From DQG towards DQG+T1+T2, one inequality at a time: BH₃⁻, (7e, 7o)

The model geometry is C3v, with these bond lengths in Å: each B–H 1.23. Angle: H1–B–H2 119°. H is the Coulomb Hamiltonian of 7 electrons in the 7 natural orbitals of a ²A′ CASSCF/cc-pVDZ solution, with 1 inner orbital (1 a′) kept full. This finite model is defined by its integrals in double precision, and its lower bounds say nothing about the continuum.

Orbitals (Cs labels; main atomic weights):
1 (a′): σ(B–H); H 1s 55%, B 2s 45%
2 (a′): σ(B–H1); B 2p 46%, H1 1s 36%
3 (a″): σ(B–H2, B–H3); H2/H3 1s 54%, B 2p 46%
4 (a′): B 2p
5 (a′): σ*(B–H); B 2s 52%, H 1s 45%
6 (a′): σ*(B–H1); B 2p 49%, H1 1s 29%
7 (a″): σ*(B–H2, B–H3); B 2p 49%, H2/H3 1s 44%

The determinant Φ with occupations |2221000⟩ and unpaired spins up lies at −26.3435 hartree. E is H's lowest doublet eigenvalue, in millihartree (mEh) from there, and −E will be called the correlation energy. Starting from the DQG lower bound, how much does each short violated inequality of type T1 or T2 buy?

Energy bounds are rounded outwards (lower ones down, upper ones up). The gaps and percentages that follow come from the printed numbers.

⟨H⟩ is linear in the one- and two-electron density matrices (the moments), so its minimum under conditions that every state obeys is a lower bound, here certified in interval arithmetic. The minimizing moments are called the optimum. With annihilators a, occupations n = a†a and their total N, ⟨B†B⟩ ≥ 0 for any linear combination B of monomials aa (D), a†a† (Q) or a†a (G). For aaa (T1) or a†aa (T2), the three-electron terms cancel in ⟨B†B + BB†⟩ ≥ 0. With S_z = S = 1/2, the sum rules are ⟨X(N↑ − 4)⟩ = ⟨X(N↓ − 3)⟩ = ⟨XS₊⟩ = 0 for X = 1 or a†a.

Full CI (404 ²A′ functions) gives a state Ψ with the leading weights |2221000⟩ 0.968, |1121110⟩ 0.0045, |1211101⟩ 0.0045, |1221100⟩ 0.0034, |2021020⟩ 0.0031, |2201002⟩ 0.0031 and occupations 1.982, 1.979, 1.979, 1.000, 0.026, 0.017, 0.017. Ψ proves E ≤ −45.0434 and is numerically exact, so a lower bound's gap to that is its own slack. DQG gives E ≥ −51.04, a gap of 13% of the correlation energy, and DQG+T1+T2 gives E ≥ −45.0901 (0.10%, in 13 s). Each step below finds a few monomials that expose a violation in the last optimum, imposes the condition on all their combinations (a small block of its matrix), and minimizes again. Progress is given as a share of the way from DQG to DQG+T1+T2. Moments are uncertified, and those of the DQG optimum include the occupations 1.978, 1.976, 1.976, 1.000, 0.027, 0.021, 0.021.

Step 1. The optimum violates T1 on orbitals 1 [σ(B–H)], 2 [σ(B–H1)], 5 [σ*(B–H)], 6 [σ*(B–H1)] and 7 [σ*(B–H2, B–H3)]. Take B₁ = a₇↑a₅↑a₂↓ and B₂ = a₇↑a₆↑a₁↓ (braces are anticommutators).
rounded mean of | Ψ | DQG
{B₁†, B₁} = n₂↓n₅↑n₇↑ + (1−n₂↓)(1−n₅↑)(1−n₇↑) = 1 − n₂↓ − n₅↑ − n₇↑ + n₂↓n₅↑ + n₂↓n₇↑ + n₅↑n₇↑ | 0.0056 | 0.0054
{B₂†, B₂} = n₁↓n₆↑n₇↑ + (1−n₁↓)(1−n₆↑)(1−n₇↑) | 0.0062 | 0.0007
{B₁†, B₂} = [n₇↑ + (1−n₇↑)]a†₂↓a†₅↑a₆↑a₁↓ = a†₂↓a†₅↑a₆↑a₁↓ | 0.0043 | 0.0041
In the last column the cross term's size exceeds the Cauchy–Schwarz limit √(0.0054×0.0007) = 0.0019. For B = B₁ − B₂, ⟨B†B + BB†⟩ = 0.0054 + 0.0007 − 2×0.0041 = −0.0021, against 0.0032 in Ψ. Then E ≥ −50.99, up by 0.05, and 0.8% of the way.

Step 2. The optimum violates T1 on orbitals 1 [σ(B–H)], 2 [σ(B–H1)], 3 [σ(B–H2, B–H3)], 5 [σ*(B–H)] and 7 [σ*(B–H2, B–H3)]. Take B₁ = a₇↓a₂↑a₁↑ and B₂ = a₅↓a₃↑a₂↑.
rounded mean of | Ψ | after step 1
{B₁†, B₁} = n₁↑n₂↑n₇↓ + (1−n₁↑)(1−n₂↑)(1−n₇↓) = 1 − n₁↑ − n₂↑ − n₇↓ + n₁↑n₂↑ + n₁↑n₇↓ + n₂↑n₇↓ | 0.0052 | 0.0050
{B₂†, B₂} = n₂↑n₃↑n₅↓ + (1−n₂↑)(1−n₃↑)(1−n₅↓) | 0.0038 | 0.0003
{B₁†, B₂} = −[n₂↑ + (1−n₂↑)]a†₁↑a†₇↓a₅↓a₃↑ = −a†₁↑a†₇↓a₅↓a₃↑ | 0.0032 | 0.0032
In the last column the cross term's size exceeds the Cauchy–Schwarz limit √(0.0050×0.0003) = 0.0012. For B = B₁ − 2B₂, ⟨B†B + BB†⟩ = 0.0050 + 4×0.0003 − 4×0.0032 = −0.0066, against 0.0076 in Ψ. Then E ≥ −50.97, up by 0.02, and 1.2% of the way.

Step 3. The optimum violates T2 on orbitals 1 [σ(B–H)], 5 [σ*(B–H)] and 6 [σ*(B–H1)]. Take B₁ = a†₁↑a₅↓a₁↓ and B₂ = a†₆↑a₆↓a₅↓.
rounded mean of | Ψ | after step 2
{B₁†, B₁} = (1−n₁↑)n₁↓n₅↓ + n₁↑(1−n₁↓)(1−n₅↓) = n₁↑ − n₁↑n₁↓ − n₁↑n₅↓ + n₁↓n₅↓ | 0.0058 | 0.0008
{B₂†, B₂} = n₅↓(1−n₆↑)n₆↓ + (1−n₅↓)n₆↑(1−n₆↓) | 0.0019 | −0.0002
{B₁†, B₂} = −[n₅↓ + (1−n₅↓)]a†₁↓a†₆↑a₆↓a₁↑ = −a†₁↓a†₆↑a₆↓a₁↑ | −0.0005 | −0.0014
The last column's −0.0002 for B₂ is already impossible, and the cross term makes it worse. For B = B₁ + B₂, ⟨B†B + BB†⟩ = 0.0008 − 0.0002 − 2×0.0014 = −0.0022, against 0.0067 in Ψ. Then E ≥ −50.95, up by 0.02, and 1.5% of the way.

Step 4. The optimum violates T2 on orbitals 1 [σ(B–H)], 5 [σ*(B–H)] and 7 [σ*(B–H2, B–H3)]. Take B₁ = a†₁↑a₅↓a₁↓ and B₂ = a†₇↑a₇↓a₅↓.
rounded mean of | Ψ | after step 3
{B₁†, B₁} = (1−n₁↑)n₁↓n₅↓ + n₁↑(1−n₁↓)(1−n₅↓) = n₁↑ − n₁↑n₁↓ − n₁↑n₅↓ + n₁↓n₅↓ | 0.0058 | 0.0015
{B₂†, B₂} = n₅↓(1−n₇↑)n₇↓ + (1−n₅↓)n₇↑(1−n₇↓) | 0.0019 | −0.0003
{B₁†, B₂} = −[n₅↓ + (1−n₅↓)]a†₁↓a†₇↑a₇↓a₁↑ = −a†₁↓a†₇↑a₇↓a₁↑ | −0.0005 | −0.0015
The last column's −0.0003 for B₂ is already impossible, and the cross term makes it worse. For B = B₁ + B₂, ⟨B†B + BB†⟩ = 0.0015 − 0.0003 − 2×0.0015 = −0.0018, against 0.0067 in Ψ. Then E ≥ −50.93, up by 0.02, and 1.8% of the way.

Step 5. The optimum violates T1 on orbitals 1 [σ(B–H)], 2 [σ(B–H1)] and 6 [σ*(B–H1)]. Take B₁ = a₆↑a₁↓a₁↑ and B₂ = a₆↑a₂↓a₂↑.
rounded mean of | Ψ | after step 4
{B₁†, B₁} = n₁↑n₁↓n₆↑ + (1−n₁↑)(1−n₁↓)(1−n₆↑) = 1 − n₁↑ − n₁↓ − n₆↑ + n₁↑n₁↓ + n₁↑n₆↑ + n₁↓n₆↑ | 0.0077 | 0.0057
{B₂†, B₂} = n₂↑n₂↓n₆↑ + (1−n₂↑)(1−n₂↓)(1−n₆↑) | 0.0035 | 0.0013
{B₁†, B₂} = [n₆↑ + (1−n₆↑)]a†₁↑a†₁↓a₂↓a₂↑ = a†₁↑a†₁↓a₂↓a₂↑ | 0.0031 | 0.0039
In the last column the cross term's size exceeds the Cauchy–Schwarz limit √(0.0057×0.0013) = 0.0027. For B = B₁ − 2B₂, ⟨B†B + BB†⟩ = 0.0057 + 4×0.0013 − 4×0.0039 = −0.0047, against 0.0093 in Ψ. Then E ≥ −50.92, up by 0.01, and 2.0% of the way.

Step 6. The optimum violates T1 on orbitals 1 [σ(B–H)], 3 [σ(B–H2, B–H3)], 5 [σ*(B–H)] and 7 [σ*(B–H2, B–H3)]. Take B₁ = a₅↑a₃↓a₃↑ and B₂ = a₇↑a₃↑a₁↓.
rounded mean of | Ψ | after step 5
{B₁†, B₁} = n₃↑n₃↓n₅↑ + (1−n₃↑)(1−n₃↓)(1−n₅↑) = 1 − n₃↑ − n₃↓ − n₅↑ + n₃↑n₃↓ + n₃↑n₅↑ + n₃↓n₅↑ | 0.0125 | 0.0098
{B₂†, B₂} = n₁↓n₃↑n₇↑ + (1−n₁↓)(1−n₃↑)(1−n₇↑) | 0.0033 | 0.0008
{B₁†, B₂} = −[n₃↑ + (1−n₃↑)]a†₃↓a†₅↑a₇↑a₁↓ = −a†₃↓a†₅↑a₇↑a₁↓ | 0.0043 | 0.0044
In the last column the cross term's size exceeds the Cauchy–Schwarz limit √(0.0098×0.0008) = 0.0028. For B = B₁ − 2B₂, ⟨B†B + BB†⟩ = 0.0098 + 4×0.0008 − 4×0.0044 = −0.0046, against 0.0085 in Ψ. Then E ≥ −50.91, up by 0.01, and 2.2% of the way.

Step 7. The optimum violates T1 on orbitals 1 [σ(B–H)], 2 [σ(B–H1)] and 6 [σ*(B–H1)]. Take B₁ = a₆↑a₂↑a₁↓ and B₂ = a₆↓a₂↑a₁↑.
rounded mean of | Ψ | after step 6
{B₁†, B₁} = n₁↓n₂↑n₆↑ + (1−n₁↓)(1−n₂↑)(1−n₆↑) = 1 − n₁↓ − n₂↑ − n₆↑ + n₁↓n₂↑ + n₁↓n₆↑ + n₂↑n₆↑ | 0.0033 | 0.0011
{B₂†, B₂} = n₁↑n₂↑n₆↓ + (1−n₁↑)(1−n₂↑)(1−n₆↓) | 0.0016 | −0.0002
{B₁†, B₂} = [n₂↑ + (1−n₂↑)]a†₁↓a†₆↑a₆↓a₁↑ = a†₁↓a†₆↑a₆↓a₁↑ | 0.0005 | 0.0013
The last column's −0.0002 for B₂ is already impossible, and the cross term makes it worse. For B = B₁ − B₂, ⟨B†B + BB†⟩ = 0.0011 − 0.0002 − 2×0.0013 = −0.0017, against 0.0039 in Ψ. Then E ≥ −50.89, up by 0.02, and 2.5% of the way.

Step 8. The optimum violates T1 on orbitals 1 [σ(B–H)], 3 [σ(B–H2, B–H3)] and 7 [σ*(B–H2, B–H3)]. Take B₁ = a₇↑a₃↑a₁↓ and B₂ = a₇↓a₃↑a₁↑.
rounded mean of | Ψ | after step 7
{B₁†, B₁} = n₁↓n₃↑n₇↑ + (1−n₁↓)(1−n₃↑)(1−n₇↑) = 1 − n₁↓ − n₃↑ − n₇↑ + n₁↓n₃↑ + n₁↓n₇↑ + n₃↑n₇↑ | 0.0033 | 0.0018
{B₂†, B₂} = n₁↑n₃↑n₇↓ + (1−n₁↑)(1−n₃↑)(1−n₇↓) | 0.0016 | −0.0002
{B₁†, B₂} = [n₃↑ + (1−n₃↑)]a†₁↓a†₇↑a₇↓a₁↑ = a†₁↓a†₇↑a₇↓a₁↑ | 0.0005 | 0.0015
The last column's −0.0002 for B₂ is already impossible, and the cross term makes it worse. For B = B₁ − B₂, ⟨B†B + BB†⟩ = 0.0018 − 0.0002 − 2×0.0015 = −0.0014, against 0.0039 in Ψ. Then E ≥ −50.88, up by 0.01, and 2.7% of the way.

Some later steps, taken in the same way:
step | type | the block's lowest eigenvalue | E ≥ | of the way | gap over −E
10 | T1 | −0.00057 | −50.82 | 3.7% | 13%
15 | T1 | −0.0011 | −50.75 | 4.9% | 13%
20 | T1 | −0.00050 | −50.66 | 6.4% | 12%
30 | T1 | −0.00029 | −50.60 | 7.4% | 12%
40 | T1 | −0.00047 | −50.48 | 9.4% | 12%

At step 10, withdrawing the block of step 1, 2, 3, 4, 5, 6, 7 or 8 would cost 0.05, 0.03, under 0.01, under 0.01, 0.02, 0.02, 0.05 or 0.02 mEh. After step 40, the whole matrices still have an eigenvalue of −0.0043 in T1 and −0.0058 in T2.